Confinement by zero-point motion across flat valleys

(a) A particle in four dimensions has H = −∇² + V with V = x²y²/2 + x²z²/2 + 18y²u² + z²u²/2 (ħ²/2m = 1). E₀ is its lowest energy. V vanishes along every axis. Show that the spectrum is discrete all the same, and enclose E₀.
(b) As in (a), with V = x²y²/2 + 8x²z² + 18y²u² + z²u²/2.

Bounds are rounded outwards (lower ones down, upper ones up), and the constant 1.018 is rounded down. Percentage gaps come from the rounded numbers as printed.

(a) Split each term 2kx²y² of V into equal halves. One borrows a share s of y's kinetic energy, with −s∂²/∂y² + kx²y² ≥ √(sk)|x|, and the other borrows likewise from x. What is left separates, and −μ∂²/∂x² + g|x| ≥ 1.018(μg²)^(1/3) by the first zero of Ai′. That operator has a discrete spectrum, so H has too.

Let x lend 1/4, y lend 1/4, z lend 1/4 and u lend 1/4 to each term that contains it. Then
  x: μ = 1 − 2(1/4) = 1/2, g = √((1/4)·(1/4)) + √((1/4)·(1/4)) = 1/4 + 1/4 = 1/2, μg² = 1/8
  y: μ = 1 − 2(1/4) = 1/2, g = √((1/4)·(1/4)) + √((1/4)·9) = 1/4 + 3/2 = 7/4, μg² = 49/32
  z: μ = 1 − 2(1/4) = 1/2, g = √((1/4)·(1/4)) + √((1/4)·(1/4)) = 1/4 + 1/4 = 1/2, μg² = 1/8
  u: μ = 1 − 2(1/4) = 1/2, g = √((1/4)·9) + √((1/4)·(1/4)) = 3/2 + 1/4 = 7/4, μg² = 49/32
so E₀ ≥ 1.018[(1/8)^(1/3) + (49/32)^(1/3) + (1/8)^(1/3) + (49/32)^(1/3)] > 3.36.

Upper bound. Let ψ² be Gaussian with variances (α, β, δ, ε) and mean 0, so that its kinetic energy is 1/(4α) + 1/(4β) + 1/(4δ) + 1/(4ε). Here ⟨V⟩ = αβ/2 + αδ/2 + 18βε + δε/2. With α = 3/4, β = 1/4, δ = 3/4 and ε = 1/4, E₀ ≤ (1/3 + 1 + 1/3 + 1) + (3/32 + 9/32 + 9/8 + 3/32) = 409/96 < 4.27.

So 3.36 ≤ E₀ ≤ 4.27, a gap of 21% of the upper bound.

(b) Let x lend 1/4, y lend 1/4, z lend 1/4 and u lend 1/4 to each term that contains it. Then
  x: μ = 1 − 2(1/4) = 1/2, g = √((1/4)·(1/4)) + √((1/4)·4) = 1/4 + 1 = 5/4, μg² = 25/32
  y: μ = 1 − 2(1/4) = 1/2, g = √((1/4)·(1/4)) + √((1/4)·9) = 1/4 + 3/2 = 7/4, μg² = 49/32
  z: μ = 1 − 2(1/4) = 1/2, g = √((1/4)·4) + √((1/4)·(1/4)) = 1 + 1/4 = 5/4, μg² = 25/32
  u: μ = 1 − 2(1/4) = 1/2, g = √((1/4)·9) + √((1/4)·(1/4)) = 3/2 + 1/4 = 7/4, μg² = 49/32
so E₀ ≥ 1.018[(25/32)^(1/3) + (49/32)^(1/3) + (25/32)^(1/3) + (49/32)^(1/3)] > 4.22.

Upper bound. Here ⟨V⟩ = αβ/2 + 8αδ + 18βε + δε/2. With α = 1/3, β = 1/3, δ = 1/3 and ε = 1/6, E₀ ≤ (3/4 + 3/4 + 3/4 + 3/2) + (1/18 + 8/9 + 1 + 1/36) = 103/18 < 5.73.

So 4.22 ≤ E₀ ≤ 5.73, a gap of 26% of the upper bound.